Building a superpotential for an ion with a frozen exponential core, one function at a time

In the continuum in three dimensions, H = −½∇² + V(r) in atomic units, with V(r) = −3/r − 2(1/r + 3)e^(−6r). Bound the lowest level E with ℓ = 0 and with ℓ = 1 by factorizing H. Errors are relative to the binding energy.

Bounds are rounded outwards (lower ones down, upper ones up). Errors come from the printed numbers, unless stated otherwise.

For ℓ = 0 and any φ(r), let A = d/dr − 1/r + φ. On reduced radial functions H = ½A†A + L, where L = V + ½(φ′ + 2φ/r − φ²), so E ≥ inf L (Barta), as A†A ≥ 0. If the solution of Au = 0 has a finite norm and energy, it gives the upper bound ⟨L⟩. Maximizing inf L is a convex problem. Of 27 candidate terms, each step adds the one that does best and can be rounded and proved in interval arithmetic, with near ties going to the shorter formula. A few of the others, picked by rank, are compared with it, using unrounded and uncertified optima. The tables give each step's bounds, L at a few radii, and the time to round and prove the lower bound. Errors are measured from the middle of the node count's interval.

1. Alone, 1/(1 + r) leaves an error of 19%. Using e^(−r) instead would make it 1.3 times as large, and using a constant instead would make it 3.2 times as large. With φ = 6/(1 + r), L = −3/r + 6/(r(1 + r)) − 21/(1 + r)² − 2e^(−6r)/r − 6e^(−6r) ≥ −9.43, tightest at r ≈ 0.22. Here u = r (1 + r)⁻⁶.
2. Adding a constant removes 97% of the error. That gain would be 98% as large with r e^(−r), 93% with r e^(−r²) and under 1% with 1/r. With φ = 1.76/(1 + r) + 3.31, L = 0.31/r − 5.47805 + 1.76/(r(1 + r)) − 5.8256/(1 + r) − 2.4288/(1 + r)² − 2e^(−6r)/r − 6e^(−6r) ≥ −7.975, tightest at r ≈ 0.13 and 0.55. Here u = r (1 + r)^(−1.76) exp(−3.31r).
3. Adding r/(0.04 + r²) removes 74% of the error. That gain would be 83% as large with r/√(0.01 + r²), 74% with r e^(−5r) and under 1% with 1/r. With φ = 1.725/(1 + r) + 3.288 + 0.0165r/(0.04 + r²), L = 0.288/r − 5.405472 + 1.725/(r(1 + r)) − 5.6718/(1 + r) + 0.02475/(0.04 + r²) − 0.054252r/(0.04 + r²) − 2.3503125/(1 + r)² − 0.0284625r/((1 + r)(0.04 + r²)) − 0.016636125r²/(0.04 + r²)² − 2e^(−6r)/r − 6e^(−6r) ≥ −7.9457, tightest at r ≈ 0.19 and 0.43.
4. Adding r/(1 + r²) removes 68% of the error. That gain would be 94% as large with r e^(−r²). With φ = 1.06/(1 + r) + 3.951 + 0.01246r/(0.04 + r²) − 0.506r/(1 + r²), φ′ = −1.06/(1 + r)² − 0.3115(1 + 5r)(5r − 1)/(1 + 25r²)² + 0.506(1 + r)(r − 1)/(1 + r²)² and L ≥ −7.9389, tightest at r ≈ 0.070 and 0.40.

A validated node count gives −7.93565924 < E < −7.93565922.
step | lower | error | upper | error | L(0.04) | L(0.14) | L(0.29) | L(0.52) | L(1) | time
1 | −9.43 | 19% | −7.78 | 2.0% | 5.76 | −8.75 | −9.19 | −7.70 | −5.27 | 20 ms
2 | −7.975 | 0.50% | −7.93553 | 0.0016% | −7.319 | −7.973 | −7.944 | −7.974 | −7.828 | 30 ms
3 | −7.9457 | 0.13% | −7.93550 | 0.0020% | −7.9158 | −7.9440 | −7.9438 | −7.9419 | −7.756 | 60 ms
4 | −7.9389 | 0.041% | −7.9356560 | 0.000041% | −7.9154 | −7.9367 | −7.9386 | −7.9370 | −7.9066 | 0.4 s

Refitting without one term multiplies the final unrounded error by 1500 (1/(1 + r)), 14 (a constant), 8.4 (r/(0.04 + r²)) and 3.2 (r/(1 + r²)). At step 4 the dual optimum (uncertified), the lowest-energy distribution that these terms can't rule out, puts probabilities 0.1602, 0.2333, 0.6021 and 0.0044 at r ≈ 0.0765, 0.211, 0.416 and 3.78. Its ⟨r⟩ ≈ 0.329 and ⟨V⟩ ≈ −18.8 compare with the true 0.329 and −18.8.

For ℓ = 1, L = V + ½(φ′ + 4φ/r − φ²).

1. Alone, 1/(2 + r) leaves an error of 16%. Using e^(−0.2r) instead would make it 1.4 times as large, and using 1/√r instead would make it 1.6 times as large. With φ = 5/(2 + r), L = −3/r + 10/(r(2 + r)) − 15/(2 + r)² − 2e^(−6r)/r − 6e^(−6r) ≥ −1.37, tightest at r ≈ 1.2. Here u = r² (2 + r)⁻⁵.
2. Adding r e^(−2r) removes 75% of the error. That gain would be 77% as large with r/(0.25 + r²). With φ = 6.4/(2 + r) − 3.6r e^(−2r), L = −3/r + 12.8/(r(2 + r)) − 23.68/(2 + r)² − 9e^(−2r) + 3.6r e^(−2r) + 23.04r e^(−2r)/(2 + r) − 6.48r²e^(−4r) − 2e^(−6r)/r − 6e^(−6r) ≥ −1.225, tightest at r ≈ 0.56 and 1.7. Here u = r² (2 + r)^(−6.4) exp(−0.9e^(−2r) − 1.8r e^(−2r)).
3. Adding r/√(25 + r²) removes 42% of the error. That gain would be 97% as large with e^(−0.5r). With φ = 5.4/(2 + r) − 2.06r e^(−2r) + 0.7r/√(25 + r²), φ′ = −5.4/(2 + r)² + 2.06(2r − 1)e^(−2r) + 17.5/(25 + r²)^(3/2) and L ≥ −1.205, tightest at r ≈ 1.7.

A validated node count gives −1.17717 < E < −1.17716.
step | lower | error | upper | error | L(0.3) | L(0.85) | L(1.5) | L(2.3) | L(4) | time
1 | −1.37 | 16% | −1.06 | 10% | −0.44 | −1.30 | −1.32 | −1.10 | −0.75 | 20 ms
2 | −1.225 | 4.1% | −1.160 | 1.5% | −0.892 | −1.198 | −1.220 | −1.178 | −0.867 | 40 ms
3 | −1.205 | 2.4% | −1.1754 | 0.15% | −1.193 | −1.164 | −1.201 | −1.182 | −1.012 | 90 ms

At step 3 the dual optimum (uncertified), the lowest-energy distribution that these terms can't rule out, puts probabilities 0.072 and 0.928 at r ≈ 0.318 and 1.66. Its ⟨r⟩ ≈ 1.56 and ⟨V⟩ ≈ −2.49 compare with the true 1.57 and −2.50.

These factorizations alone put the excitation energy between 6.730 and 6.764.